A particle in a polyomino of 19 squares

· · A · · ·
· · B C D ·
E F G H · ·
I J K L M N
· O P Q R ·
· · · S · ·

A to S are unit squares. Bound the lowest eigenvalue λ of the continuum −∇² in the lettered region, with ψ = 0 on its walls. How much does λ rise when one square is removed?

Bounds, including those on each rise, are rounded outwards (lower ones down, upper ones up). Gaps and rises come from the printed bounds.

Enlarging the region lowers λ, so the enclosing 6×6 box gives λ ≥ π²(1/36 + 1/36) ≥ 0.5483. Rounding it into a disc of the same area 19 also lowers it (Faber–Krahn), so λ ≥ 2.4048²π/19 ≥ 0.9562. Along a wall-to-wall chord of length ℓ, the kinetic energy is at least π²/ℓ² per unit probability. Summed over the axis-parallel chords through a point, 1/ℓ² is 1/36 + 1/25 = 61/900 in K and L; 1/25 + 1/16 = 41/400 in G, H, P and Q; 1/36 + 1/9 = 5/36 in J; 1/25 + 1/9 = 34/225 in B and C; 1/16 + 1/9 = 25/144 in F and O; 1/36 + 1/4 = 5/18 in I and M; and no less in A, D, E, N, R and S. So λ ≥ 61π²/900 ≥ 0.6689.

The inscribed 3×3 rectangle FGHJKLOPQ gives λ ≤ 2π²/9 ≤ 2.194. A better trial state mixes the normalized ground states of four rectangles, each extended by zero: u₁ on FGHJKLOPQ (3×3, level 2.194), u₂ on BCGHKLPQ (2×4, level 3.085), u₃ on EFGHIJKL (4×2, level 3.085) and u₄ on JKLMOPQR (4×2, level 3.085). Where they overlap, (∫uᵢuⱼ, ∫∇uᵢ·∇uⱼ) is (0.722, 1.24) for u₁u₂, u₁u₃ and u₁u₄; (0.509, 0.629) for u₂u₃ and u₂u₄; (0.240, −0.533) for u₃u₄. These are rounded to the safe side, and ψ = 7u₁ + 6u₂ + 10u₃ + 10u₄ has ∫ψ² ≥ 717.968 and ∫|∇ψ|² ≤ 1331.286, so λ ≤ 1.855.

Hersch's method gives each shared edge its own number p, and adds p∫ψ² over that edge to the energy on one side and −p∫ψ² on the other, which changes nothing in total. Each square then separates into intervals with these Robin coefficients at their ends (∞ at walls), and λ is at least the lowest square's level. The table gives each interval's two coefficients and its ground state, with rounded constants and coordinates measured within the square, and adds up the exact levels, each rounded down.

square | x ends: ground state | y ends: ground state | level ≥
A | (∞, ∞): sin(πx) | (−2.91, ∞): sinh(2.89(1−y)) | 9.869 − 8.365 = 1.504
B | (∞, 0.56): sin(1.86x) | (−1.47, 2.91): sinh(1.41(1−y) + 0.53) | 3.470 − 1.990 = 1.480
C | (−0.56, 2.91): sin(0.632(1−x) + 0.21) | (−0.62, ∞): sin(1.03(1−y)) | 0.399 + 1.057 = 1.456
D | (−2.91, ∞): sinh(2.89(1−x)) | (∞, ∞): sin(πy) | −8.365 + 9.869 = 1.504
E | (∞, −0.99): sin(0.173x) | (−0.47, ∞): sin(1.20(1−y)) | 0.029 + 1.431 = 1.460
F | (0.99, −0.7): sinh(0.607x + 0.71) | (−0.3, ∞): sin(1.35(1−y)) | −0.369 + 1.829 = 1.460
G | (0.7, 0.31): cos(0.950x − 0.63) | (−0.28, 1.47): sin(0.742(1−y) + 0.47) | 0.902 + 0.551 = 1.453
H | (−0.31, ∞): sin(1.34(1−x)) | (−0.6, 0.62): sinh(0.591(1−y) + 1.9) | 1.806 − 0.350 = 1.456
I | (∞, −1.55): sinh(1.36x) | (∞, 0.47): sin(1.82y) | −1.843 + 3.323 = 1.480
J | (1.55, −0.42): sin(0.588x + 0.36) | (1.03, 0.3): cos(1.05y − 0.77) | 0.345 + 1.107 = 1.452
K | (0.42, 0.29): cos(0.816x − 0.48) | (0.59, 0.28): cos(0.890y − 0.59) | 0.666 + 0.792 = 1.458
L | (−0.29, 1.41): sin(0.716(1−x) + 0.47) | (0.43, 0.6): cos(0.971y − 0.42) | 0.512 + 0.942 = 1.454
M | (−1.41, 2.91): sinh(1.34(1−x) + 0.50) | (0.43, ∞): sin(1.80(1−y)) | −1.797 + 3.256 = 1.459
N | (−2.91, ∞): sinh(2.89(1−x)) | (∞, ∞): sin(πy) | −8.365 + 9.869 = 1.504
O | (∞, −0.42): sin(1.25x) | (∞, −1.03): sinh(0.301y) | 1.551 − 0.091 = 1.460
P | (0.42, −0.04): cos(0.567x − 0.64) | (∞, −0.59): sin(1.06y) | 0.321 + 1.133 = 1.454
Q | (0.04, 1.02): cos(0.895x − 0.045) | (2.91, −0.43): sin(0.812y + 0.27) | 0.801 + 0.658 = 1.459
R | (−1.02, ∞): sinh(0.245(1−x)) | (∞, −0.43): sin(1.24y) | −0.061 + 1.527 = 1.466
S | (∞, ∞): sin(πx) | (∞, −2.91): sinh(2.89y) | 9.869 − 8.365 = 1.504

Hence λ ≥ 1.452, set by J. Subdividing tightens this. Each row below uses the optimal p on its grid for the lower bound, and Rayleigh–Ritz with piecewise biquadratic functions for the upper one. Graded parts grow as 1:3:5:… from both ends.

parts per side | numbers p | functions | lower | upper | gap/upper | time
1 | 25 | 51 | 1.457 | 1.594 | 8.6% | 8 ms
2 equal | 126 | 253 | 1.504 | 1.579 | 4.7% | 30 ms
4 equal | 556 | 1113 | 1.537 | 1.573 | 2.3% | 70 ms
8 equal | 2328 | 4657 | 1.554 | 1.570 | 1.0% | 0.3 s
8 graded | 2328 | 4657 | 1.5606 | 1.5686 | 0.51% | 0.3 s
16 graded | 9520 | 19041 | 1.5660 | 1.5683 | 0.15% | 1.5 s

The certificate's 1.452 closes 81% of the gap between Faber–Krahn's 0.9562 and the upper bound 1.5683.

Removing a square can only raise λ. The same method encloses the new level, here for seven of the squares, favouring the well-occupied ones, beside the (uncertified) probability that each held before. Rises are measured from [1.5660, 1.5683].

removed | probability | lower | upper | rise
B, which cuts off A | 1.3% | 1.717 | 1.722 | 9.4% to 10.0%
F | 5.4% | 2.047 | 2.055 | 30% to 32%
G | 14% | 2.601 | 2.610 | 65% to 67%
H | 6.3% | 2.152 | 2.159 | 37% to 38%
J | 12% | 2.286 | 2.295 | 45% to 47%
K | 26% | 3.895 | 3.913 | 148% to 150%
L | 14% | 2.507 | 2.516 | 59% to 61%